Building Bazley's bound for ¹Ag, ³B₃u and ¹B₃u in H₅³⁺ (flat bow tie, R = 3 bohr)

Two electrons move in the continuum around fixed nuclei: the equilateral triangles H(1)–H(2)–H(3) and H(1)–H(4)–H(5), of side R, point in opposite directions from H(1), in one plane, with H(2) on the same side as H(4), where R = 3. In atomic units Ĥ = h₁ + h₂ + 1/r₁₂, with h = −∇²/2 − 1/r_H(1) − 1/r_H(2) − 1/r_H(3) − 1/r_H(4) − 1/r_H(5). Energies omit the nuclear repulsion, 6·1/3 + 2·1/5.196 + 2·1/6 ≈ 2.718. The point group is D2h, with H(1) at (0, 0, 0) and H(2) at (−2.60, 1.50, 0) and the others placed by symmetry. In each of the sectors ¹Ag (totally symmetric), ³B₃u (transforming like x) and ¹B₃u, the levels are E₀ ≤ E₁ ≤ …, with each multiplet counted once. Which configurations carry the lower bound on E₀?

Bounds are rounded outwards (lower ones down, upper ones up). Gaps and percentages come from the printed numbers.

The states of h below −0.66 are counted by the eigenvalues above 1 of its Birman–Schwinger kernel. Expanding that in 1425 Sturmians, with a bound on the rest, shows that eigenvalue number 21 is at most 0.966, so there are only 20: 5×ag + 4×b₃u + 3×b₂u + 2×b₁g + 3×b₁u + b₂g + b₃g + au. Gaussian orbitals |i⟩ approximate those, and b₂g + ag + b₃u + b₂u more, marked °, allow for correlation. Bounds on their residuals prove h ≥ Σ eᵢ|i⟩⟨i| − 0.66(1 − P), where P projects on all 24. These are the main ones used below, with their radius about the centre of charge, their mean inverse distance from each kind of centre (which shows where they sit) and their e:

orbital | √⟨r²⟩ | ⟨1/r_H(1)⟩ | ⟨1/r_H(2)⟩ | e
1ag | 1.89 | 0.91 | 0.36 | −1.8671
1b₃u | 2.94 | 0.39 | 0.45 | −1.6291
2ag | 2.97 | 0.63 | 0.43 | −1.4449
1b₂u | 3.04 | 0.38 | 0.43 | −1.4338
1b₁g | 3.3 | 0.34 | 0.47 | −1.3702
1b₁u | 2.8 | 0.44 | 0.29 | −1.1688
3ag | 3.6 | 0.37 | 0.27 | −0.9807
2b₂u | 3.2 | 0.41 | 0.35 | −0.9746
1b₂g | 3.6 | 0.32 | 0.29 | −0.9695
2b₃u | 3.9 | 0.40 | 0.31 | −0.9303
2b₂g° | 4.3 | 0.32 | 0.27 | −0.5674
5b₃u° | 4.1 | 0.41 | 0.36 | −0.5403

Without repulsion a configuration has its bare energy, the sum of its e. A state with an electron outside P is only known to lie above −1.8671 − 0.66 = −2.5271, a ceiling on every bound from these orbitals. Bazley's projection restores part of the repulsion: by Cauchy–Schwarz, 1/r₁₂ is at least the operator that is (Q r₁₂ Q)⁻¹ on a set Q of configurations and 0 elsewhere, so that replacement lowers every level. A bound is set either by an eigenvalue of the matrix inside Q or by something left outside. Q starts from the lowest configuration. Each later step adds the lowest one outside if that holds the bound down, and otherwise the one that gains most at that step. The first few give a certificate: with their bare energies D on a diagonal and a rounded matrix M ≥ Q r₁₂ Q, completing squares in D + M⁻¹ − x leaves as many negative ones as there are eigenvalues below x. That is done with the exact M⁻¹ and shown rounded, without terms under 0.0005, and rounding M and x can leave it a little below the table's row for the same configurations. The conclusions use each table's last row, and not these short certificates.

¹Ag has 6·7/2 (ag⊗ag) + 5·6/2 (b₃u⊗b₃u) + 4·5/2 (b₂u⊗b₂u) + 2·3/2 (b₁g⊗b₁g) + 3·4/2 (b₁u⊗b₁u) + 2·3/2 (b₂g⊗b₂g) + 1·2/2 (b₃g⊗b₃g) + 1·2/2 (au⊗au) = 60 configurations. From above, 256 correlated Gaussians give −3.2923, which leaves 0.4419 to recover from bare (1ag)².

added to Q | its bare energy | bound set by | E₀ ≥ | recovered
(1ag)² | −1.8671 − 1.8671 = −3.7342 | Q's matrix | −3.3176 | 94.3%
(1b₃u)² | −1.6291 − 1.6291 = −3.2582 | Q's matrix | −3.3152 | 94.8%
1ag 3ag | −1.8671 − 0.9807 = −2.8478 | Q's matrix | −3.3127 | 95.4%
(1b₂u)² | −1.4338 − 1.4338 = −2.8676 | 1ag 2ag | −3.3120 | 95.5%
1ag 2ag | −1.8671 − 1.4449 = −3.3120 | Q's matrix | −3.3111 | 95.7%
(1b₁u)² | −1.1688 − 1.1688 = −2.3376 | Q's matrix | −3.3098 | 96.0%
(2ag)² | −1.4449 − 1.4449 = −2.8898 | Q's matrix | −3.3088 | 96.3%
all 60 |  | Q's matrix | −3.3023 | 97.7%

For the first three, with x = −3.315:

rows of M | rows of M⁻¹, to four decimals | diagonal of D + M⁻¹ − x
2.41  −0.55  −0.29 | 0.4343  0.0655  0.0365 | 0.0151
−0.55  3.75  −0.19 | 0.0655  0.2772  0.0189 | 0.3340
−0.29  −0.19  3.79 | 0.0365  0.0189  0.2676 | 0.7348

The quadratic form is about 0.735(v₃ + 0.050v₁ + 0.026v₂)² + 0.334(v₂ + 0.194v₁)² + 0.0008v₁². Outside Q nothing is below 1ag 2ag at −3.3120, so E₀ ≥ −3.315, against the table's −3.3127.

³B₃u has 6·5 (ag⊗b₃u) + 4·2 (b₂u⊗b₁g) + 3·2 (b₁u⊗b₂g) + 1·1 (b₃g⊗au) = 45 configurations. From above, 256 correlated Gaussians give −3.2154, which leaves 0.2808 to recover from bare 1ag 1b₃u.

added to Q | its bare energy | bound set by | E₀ ≥ | recovered
1ag 1b₃u | −1.8671 − 1.6291 = −3.4962 | Q's matrix | −3.2323 | 94.0%
1b₃u 2ag | −1.6291 − 1.4449 = −3.0740 | Q's matrix | −3.2253 | 96.5%
1ag 2b₃u | −1.8671 − 0.9303 = −2.7974 | Q's matrix | −3.2224 | 97.5%
2ag 2b₃u | −1.4449 − 0.9303 = −2.3752 | Q's matrix | −3.2210 | 98.0%
1b₂u 1b₁g | −1.4338 − 1.3702 = −2.8040 | Q's matrix | −3.2205 | 98.2%
1b₁g 2b₂u | −1.3702 − 0.9746 = −2.3448 | Q's matrix | −3.2200 | 98.4%
2ag 5b₃u° | −1.4449 − 0.5403 = −1.9852 | Q's matrix | −3.2196 | 98.5%
all 45 |  | Q's matrix | −3.2182 | 99.0%

For the first three, with x = −3.224:

rows of M | rows of M⁻¹, to four decimals | diagonal of D + M⁻¹ − x
3.80  −1.06  −0.53 | 0.2848  0.0611  0.0330 | 0.0126
−1.06  4.76  0.33 | 0.0611  0.2244  −0.0105 | 0.3744
−0.53  0.33  3.96 | 0.0330  −0.0105  0.2578 | 0.6844

The quadratic form is about 0.684(v₃ + 0.048v₁ − 0.015v₂)² + 0.374(v₂ + 0.165v₁)² + 0.0009v₁². Outside Q nothing is below 1b₂u 1b₁g at −2.8040, so E₀ ≥ −3.224, against the table's −3.2224.

¹B₃u has 6·5 (ag⊗b₃u) + 4·2 (b₂u⊗b₁g) + 3·2 (b₁u⊗b₂g) + 1·1 (b₃g⊗au) = 45 configurations. From above, 256 correlated Gaussians give −3.0898, which leaves 0.4064 to recover from bare 1ag 1b₃u.

added to Q | its bare energy | bound set by | E₀ ≥ | recovered
1ag 1b₃u | −1.8671 − 1.6291 = −3.4962 | Q's matrix | −3.1253 | 91.3%
1ag 2b₃u | −1.8671 − 0.9303 = −2.7974 | Q's matrix | −3.1142 | 94.0%
1b₂u 1b₁g | −1.4338 − 1.3702 = −2.8040 | Q's matrix | −3.1100 | 95.0%
1ag 5b₃u° | −1.8671 − 0.5403 = −2.4074 | Q's matrix | −3.1081 | 95.5%
1b₃u 3ag | −1.6291 − 0.9807 = −2.6098 | Q's matrix | −3.1063 | 95.9%
1b₁u 1b₂g | −1.1688 − 0.9695 = −2.1383 | Q's matrix | −3.1051 | 96.2%
1b₁u 2b₂g° | −1.1688 − 0.5674 = −1.7362 | Q's matrix | −3.1045 | 96.4%
all 45 |  | Q's matrix | −3.1009 | 97.3%

For the first three, with x = −3.113:

rows of M | rows of M⁻¹, to four decimals | diagonal of D + M⁻¹ − x
2.71  −0.74  −0.44 | 0.3988  0.0749  0.0576 | 0.0156
−0.74  3.85  0.12 | 0.0749  0.2741  0.0000 | 0.5897
−0.44  0.12  2.89 | 0.0576  0.0000  0.3548 | 0.6638

The quadratic form is about 0.664(v₃ + 0.087v₁)² + 0.590(v₂ + 0.127v₁)² + 0.0011v₁². Outside Q nothing is below 1b₃u 2ag at −3.0740, so E₀ ≥ −3.113, against the table's −3.1100.

Taking out of the full Q every configuration with an orbital of one symmetry lowers the bounds by:

orbitals | ¹Ag | ³B₃u | ¹B₃u
ag | 0.4319 (to bare (1ag)²) | 0.2780 (to bare 1ag 1b₃u) | 0.3953 (to bare 1ag 1b₃u)
b₃u | 0.0039 | 0.2780 (to bare 1ag 1b₃u) | 0.3953 (to bare 1ag 1b₃u)
b₂u | 0.0036 | 0.0012 | 0.0045
b₁g | 0.0003 | 0.0012 | 0.0045
b₁u | 0.0019 | 0.0005 | 0.0021
b₂g | 0.0002 | 0.0005 | 0.0021
b₃g | under 0.0001 | under 0.0001 | under 0.0001
au | under 0.0001 | under 0.0001 | under 0.0001

The full bounds took 18 s. In the vector that attains each (uncertified), the slack comes from the projected repulsion and from replacing h by e. Those two parts reach from the unrounded bound up to that vector's own true energy, and so need not add up to the gap to the Gaussians' upper bound. That gap is also given relative to the ionization energy (the ion's ground energy, from a separate trial function, less this level's upper bound: −1.867 + 3.292 = 1.425 for ¹Ag, −1.867 + 3.215 = 1.348 for ³B₃u, −1.867 + 3.089 = 1.222 for ¹B₃u).

sector | leading weights | true − projected repulsion | ⟨h₁ + h₂⟩ − bare | gap
¹Ag | (1ag)² 0.834, 1ag 2ag 0.111, (1b₃u)² 0.046 | 0.3697 − 0.3553 = 0.0144 | 0.0005 | 0.0100 (0.70%)
³B₃u | 1ag 1b₃u 0.962, 1b₃u 2ag 0.032, 1ag 2b₃u 0.0030 | 0.2634 − 0.2605 = 0.0029 | 0.0004 | 0.0028 (0.21%)
¹B₃u | 1ag 1b₃u 0.950, 1ag 2b₃u 0.020, 1b₃u 2ag 0.017 | 0.3810 − 0.3643 = 0.0167 | 0.0006 | 0.0111 (0.91%)